Contact forces on a line: energy bounds for AABB and AAABB with masses 1 : 1

Particles on a continuous line, at zero total momentum, have H = Σpᵢ²/2mᵢ − Σgᵢⱼ δ(xᵢ − xⱼ), with ħ = 1, masses m_A = 1 and m_B = 1, and couplings g_AA = 0, g_AB = 1 and g_BB = 2. Like particles are bosons. Bound the bottom E of the spectrum of AABB and AAABB, and test its stability.

Bounds given as decimals are rounded outwards (lower ones down, upper ones up), and decimal values of ε down. Percentages come from the printed numbers.

Pairs. If the kinetic energy is shared out as Σaᵢⱼpᵢⱼ², with pᵢⱼ conjugate to xᵢ − xⱼ, each attractive pair contributes at least −g²/4a. With μ the reduced mass, the naive a = 1/[2μ(N − 1)], for N particles, drops the pairs' overall motion, and Hall and Post's a = (mᵢ + mⱼ)/(2μΣm) does not. Their optimized version also mixes spectators' momenta into each pᵢⱼ (particles are numbered alphabetically). Percentages are gaps to the best upper bound, relative to its size.
For AABB, the attractive pairs AB and BB get a = (1/3, 1/3) and E ≥ 4 × (−3/4) − 3 = −6 (113%), or a = (1/2, 1/2) and E ≥ 4 × (−1/2) − 2 = −4 (42%). With p₁₃ = (p₁ − p₃)/2 − (1/5)p₂ − (19/100)p₄ and p₃₄ = (p₃ − p₄)/2, the shares can be a = (0.5101, 0.8038), rounded down, and E ≥ −3.205 (14%).
For AAABB, the attractive pairs AB and BB get a = (1/4, 1/4) and E ≥ 6 × (−1) − 4 = −10 (165%), or a = (2/5, 2/5) and E ≥ 6 × (−5/8) − 5/2 = −25/4 (66%). With p₁₄ = (p₁ − p₄)/2 − (3/14)(p₂ + p₃) − (23/112)p₅ and p₄₅ = (p₄ − p₅)/2, the shares can be a = (0.4899, 0.7448), rounded down, and E ≥ −4.405 (17%).

Orderings. Cut space into the orderings of the particles, and split each contact's g into shares y and y′ for the two orderings that meet there. In one ordering, give the particles numbers u that step up by y from left to right. Completing the squares |∂ᵢΨ + 2mᵢuᵢΨ|², with Σmu shifted to 0, absorbs those shares and leaves the energy ε = −2[Σmu² − (Σmu)²/Σm], so E ≥ min ε. One choice is y = g/2. Another is Barta's, 2mᵢuᵢ = −∂ᵢ ln ψ for ψ = exp(−Σκᵢⱼ|xᵢ − xⱼ|) with κ = μg, and then ε is ψ's local energy. Mirror images are counted together.
For AABB, κ = 0 (AA), 1/2 (AB) and 1 (BB).
ordering | ε for y = g/2 | 2mu from ψ | its ε
AABB | −3 | −1, −1, 0, 2 | −3
ABAB | −5/2 | −1, −1, 0, 2 | −3
ABBA | −5 | −1, −1, 1, 1 | −2
BAAB | −1 | −2, 0, 0, 2 | −4
Halving is limited by ABBA, where u = (0, 1/2, 3/2, 2) and E ≥ −2[13/2 − 4²/4] = −5 (78%). Barta's choice is limited by BAAB, and gives E ≥ −4 (42%).
For AAABB, κ = 0 (AA), 1/2 (AB) and 1 (BB).
ordering | ε for y = g/2 | 2mu from ψ | its ε
AAABB | −17/5 | −1, −1, −1, 1/2, 5/2 | −19/4
AABAB | −17/5 | −1, −1, −1/2, 0, 5/2 | −17/4
AABBA | −33/5 | −1, −1, −1/2, 3/2, 1 | −11/4
ABAAB | −13/5 | −1, −3/2, 0, 0, 5/2 | −19/4
ABABA | −5 | −1, −3/2, 0, 3/2, 1 | −13/4
BAAAB | −1 | −5/2, 0, 0, 0, 5/2 | −25/4
Halving is limited by AABBA, where u = (0, 0, 1/2, 3/2, 2) and E ≥ −2[13/2 − 4²/5] = −33/5 (75%). Barta's choice is limited by BAAAB, and gives E ≥ −25/4 (66%).

Best shares. Maximizing min ε, with y + y′ ≥ g at each contact, is a convex problem, whose solution is rounded here. The last column compares its multipliers with the orderings' probabilities in the best one-term trial state, each rounded so that they add up to 1. For AABB:
ordering | y | ε | probability
AABB | 0, 0.458, 1 | −2.836 | 0.346 / 0.332
ABAB | 0.158, 0.542, 0.823 | −2.835 | 0.321 / 0.317
ABBA | 0.177, 1, 0.177 | −2.834 | 0.220 / 0.251
BAAB | 0.842, 0, 0.842 | −2.836 | 0.113 / 0.100
So E ≥ −2.836, and with six decimals in y, E ≥ −2.835 (0.82%, 0.06 s).
For AAABB:
ordering | y | ε | probability
AAABB | 0, 0, 0.59, 1 | −3.852 | 0.191 / 0.162
AABAB | 0, 0.29, 0.41, 0.95 | −3.806 | 0.191 / 0.175
AABBA | 0, 0.32, 1, 0.05 | −3.820 | 0.280 / 0.335
ABAAB | 0.02, 0.71, 0, 0.97 | −3.868 | 0.163 / 0.148
ABABA | 0.03, 0.68, 0.68, 0.03 | −3.866 | 0.122 / 0.142
BAAAB | 0.98, 0, 0, 0.98 | −3.842 | 0.053 / 0.038
So E ≥ −3.868, and with six decimals in y, E ≥ −3.838 (1.7%, 0.03 s).

Upper bounds. The state exp(−Σ c × gap between neighbours) is continuous if each rate c depends only on the two groups that the gap separates, and an ordering then has weight Π1/c, as does its mirror image.
For AABB, ψ has c = 1 (A|ABB), 2 (B|AAB), 2 (AA|BB) and 2 (AB|AB), and the weighted mean of its ε gives E ≤ −36/13. Rates (1.2, 1.9, 2, 2.1) give −2.799, and a sum of six such terms gives −2.812 (0.7 s).
For AAABB, ψ has c = 1 (A|AABB), 5/2 (B|AAAB), 2 (AA|ABB), 5/2 (AB|AAB) and 3 (BB|AAA), and the weighted mean of its ε gives E ≤ −3.675. Rates (1.2, 2.3, 2.2, 2.6, 2.8) give −3.760, and a sum of six such terms gives −3.774 (0.9 s).

Result. The same method bounds the fragments, whose energies are the break-up thresholds. For AABB, −2.835 ≤ E ≤ −2.812. The thresholds obey E(ABB) ≥ −1.884, E(BB) + E(AA) ≥ −1.000, E(AAB) ≥ −0.536 and E(AB) + E(AB) ≥ −0.500, so AABB is stable by at least 0.92. For AAABB, −3.838 ≤ E ≤ −3.774. The thresholds obey E(AABB) ≥ −2.835, E(ABB) + E(AA) ≥ −1.884, E(AAA) + E(BB) ≥ −1.000 and E(AAAB) ≥ −0.844, and the rest are no lower than the last, so AAABB is stable by at least 0.93.